Power iteration with two-sided bounds for Rydberg atoms with blockade on a graph of six sites and ten bonds

The bonds ⟨ij⟩ are 1–2, 1–3, 2–3, 2–4, 2–5, 3–4, 3–5, 3–6, 4–5, 5–6. Each atom is 0 or 1 (excited, at energy δ), and bonded atoms are never both excited. Each allowed flip has amplitude −g. Enclose the lowest eigenvalue E₀ for
  (a) g = 1 on site 3 and 2 elsewhere; δ = 4 on site 4, 0 on sites 1, 6 and 1 elsewhere
  (b) g = 1; δ = −1
  (c) g = 3; δ = 2

Bounds are rounded outwards (lower ones down, upper ones up). Percentages come from the rounded numbers as printed.

(a) No off-diagonal element is positive, so by Perron–Frobenius some ground state is nonnegative and has every symmetry. Up to the site permutation (1 6)(2 5), the amplitudes (with their weights) are ψ₁ on 000000 (1), ψ₂ on 100000 (2), ψ₃ on 010000 (2), ψ₄ on 001000 (1), ψ₅ on 000100 (1), ψ₆ on 100100 (2), ψ₇ on 100010 (2), ψ₈ on 100001 (1), ψ₉ on 100101 (1). The weight w counts the configurations that share an amplitude. H is symmetric for the squared norm Σ wψ², and ⟨H⟩ = Σ wψ(Hψ)/Σ wψ². On the amplitudes, H acts as
  (Hψ)₁ = −4ψ₂ − 4ψ₃ − ψ₄ − 2ψ₅
  (Hψ)₂ = −2ψ₁ − 2ψ₆ − 2ψ₇ − 2ψ₈
  (Hψ)₃ = −2ψ₁ + ψ₃ − 2ψ₇
  (Hψ)₄ = −ψ₁ + ψ₄
  (Hψ)₅ = −2ψ₁ + 4ψ₅ − 4ψ₆
  (Hψ)₆ = −2ψ₂ − 2ψ₅ + 4ψ₆ − 2ψ₉
  (Hψ)₇ = −2ψ₂ − 2ψ₃ + ψ₇
  (Hψ)₈ = −4ψ₂ − 2ψ₉
  (Hψ)₉ = −4ψ₆ − 2ψ₈ + 4ψ₉

For any positive ψ, E₀ lies between the least and the greatest ratio Hψ/ψ (Collatz–Wielandt), taken entry by entry. A well-chosen constant minus H amplifies the ground state. Apply 4 − H repeatedly, removing common factors. Each row gives valid bounds, rounded outwards, with the first entry that sets each, and the best are kept:
ψ | Hψ | least ratio | greatest ratio
(1, 1, 1, 1, 1, 1, 1, 1, 1) | (−11, −8, −3, 0, −2, −2, −3, −6, −2) | −11.0000 (ψ₁) | 0.0000 (ψ₄)
(15, 12, 7, 4, 6, 6, 7, 10, 6) | (−92, −76, −37, −11, −30, −24, −31, −60, −20) | −6.3334 (ψ₂) | −2.7500 (ψ₄)
(152, 124, 65, 27, 54, 48, 59, 100, 44) | (−891, −718, −357, −125, −280, −252, −319, −584, −216) | −5.8619 (ψ₁) | −4.6296 (ψ₄)
The last ψ has ⟨H⟩ = (−135432 − 178064 − 46410 − 3375 − 15120 − 24192 − 37642 − 58400 − 9504)/(23104 + 30752 + 8450 + 729 + 2916 + 4608 + 6962 + 10000 + 1936) ≤ −5.6802.

Hence −5.8619 ≤ E₀ ≤ −5.6802, a gap of 3.2% of the trial energy's depth below the best unsymmetrized configuration (at 0). Numerically (uncertified) E₀ ≈ −5.6892, so the lower bound has 95% of the slack.

(b) Now
  (Hψ)₁ = −2ψ₂ − 2ψ₃ − ψ₄ − ψ₅
  (Hψ)₂ = −ψ₁ − ψ₂ − ψ₆ − ψ₇ − ψ₈
  (Hψ)₃ = −ψ₁ − ψ₃ − ψ₇
  (Hψ)₄ = −ψ₁ − ψ₄
  (Hψ)₅ = −ψ₁ − ψ₅ − 2ψ₆
  (Hψ)₆ = −ψ₂ − ψ₅ − 2ψ₆ − ψ₉
  (Hψ)₇ = −ψ₂ − ψ₃ − 2ψ₇
  (Hψ)₈ = −2ψ₂ − 2ψ₈ − ψ₉
  (Hψ)₉ = −2ψ₆ − ψ₈ − 3ψ₉

Apply −H repeatedly:
ψ | Hψ | least ratio | greatest ratio
(1, 1, 1, 1, 1, 1, 1, 1, 1) | (−6, −5, −3, −2, −4, −5, −4, −5, −6) | −6.0000 (ψ₁) | −2.0000 (ψ₄)
(6, 5, 3, 2, 4, 5, 4, 5, 6) | (−22, −25, −13, −8, −20, −25, −16, −26, −33) | −5.5000 (ψ₉) | −3.6666 (ψ₁)
(22, 25, 13, 8, 20, 25, 16, 26, 33) | (−104, −114, −51, −30, −92, −128, −70, −135, −175) | −5.3031 (ψ₉) | −3.7500 (ψ₄)
(104, 114, 51, 30, 92, 128, 70, 135, 175) | (−452, −551, −225, −134, −452, −637, −305, −673, −916) | −5.2343 (ψ₉) | −4.3461 (ψ₁)
(452, 551, 225, 134, 452, 637, 305, 673, 916) | (−2138, −2618, −982, −586, −2178, −3193, −1386, −3364, −4695) | −5.1256 (ψ₉) | −4.3644 (ψ₃)
The last ψ has ⟨H⟩ = −16834226/3424589 ≤ −4.9156.

Hence −5.1256 ≤ E₀ ≤ −4.9156, a gap of 11% of the trial energy's depth below the best unsymmetrized configuration (at −3). Numerically E₀ ≈ −4.9423, so the lower bound has 87% of the slack.

(c) Now
  (Hψ)₁ = −6ψ₂ − 6ψ₃ − 3ψ₄ − 3ψ₅
  (Hψ)₂ = −3ψ₁ + 2ψ₂ − 3ψ₆ − 3ψ₇ − 3ψ₈
  (Hψ)₃ = −3ψ₁ + 2ψ₃ − 3ψ₇
  (Hψ)₄ = −3ψ₁ + 2ψ₄
  (Hψ)₅ = −3ψ₁ + 2ψ₅ − 6ψ₆
  (Hψ)₆ = −3ψ₂ − 3ψ₅ + 4ψ₆ − 3ψ₉
  (Hψ)₇ = −3ψ₂ − 3ψ₃ + 4ψ₇
  (Hψ)₈ = −6ψ₂ + 4ψ₈ − 3ψ₉
  (Hψ)₉ = −6ψ₆ − 3ψ₈ + 6ψ₉

Apply 4 − H repeatedly:
ψ | Hψ | least ratio | greatest ratio
(1, 1, 1, 1, 1, 1, 1, 1, 1) | (−18, −10, −4, −1, −7, −5, −2, −5, −3) | −18.0000 (ψ₁) | −1.0000 (ψ₄)
(22, 14, 8, 5, 11, 9, 6, 9, 7) | (−180, −110, −68, −56, −98, −60, −42, −69, −39) | −11.2000 (ψ₄) | −5.5714 (ψ₉)
(268, 166, 100, 76, 142, 96, 66, 105, 67) | (−2250, −1273, −802, −652, −1096, −741, −534, −777, −489) | −8.5790 (ψ₄) | −7.2985 (ψ₉)
The last ψ has ⟨H⟩ = −1718328/215534 ≤ −7.9724.

Hence −8.5790 ≤ E₀ ≤ −7.9724, a gap of 7.6% of the trial energy's depth below the best unsymmetrized configuration (at 0). Numerically E₀ ≈ −7.9917, so the lower bound has 97% of the slack.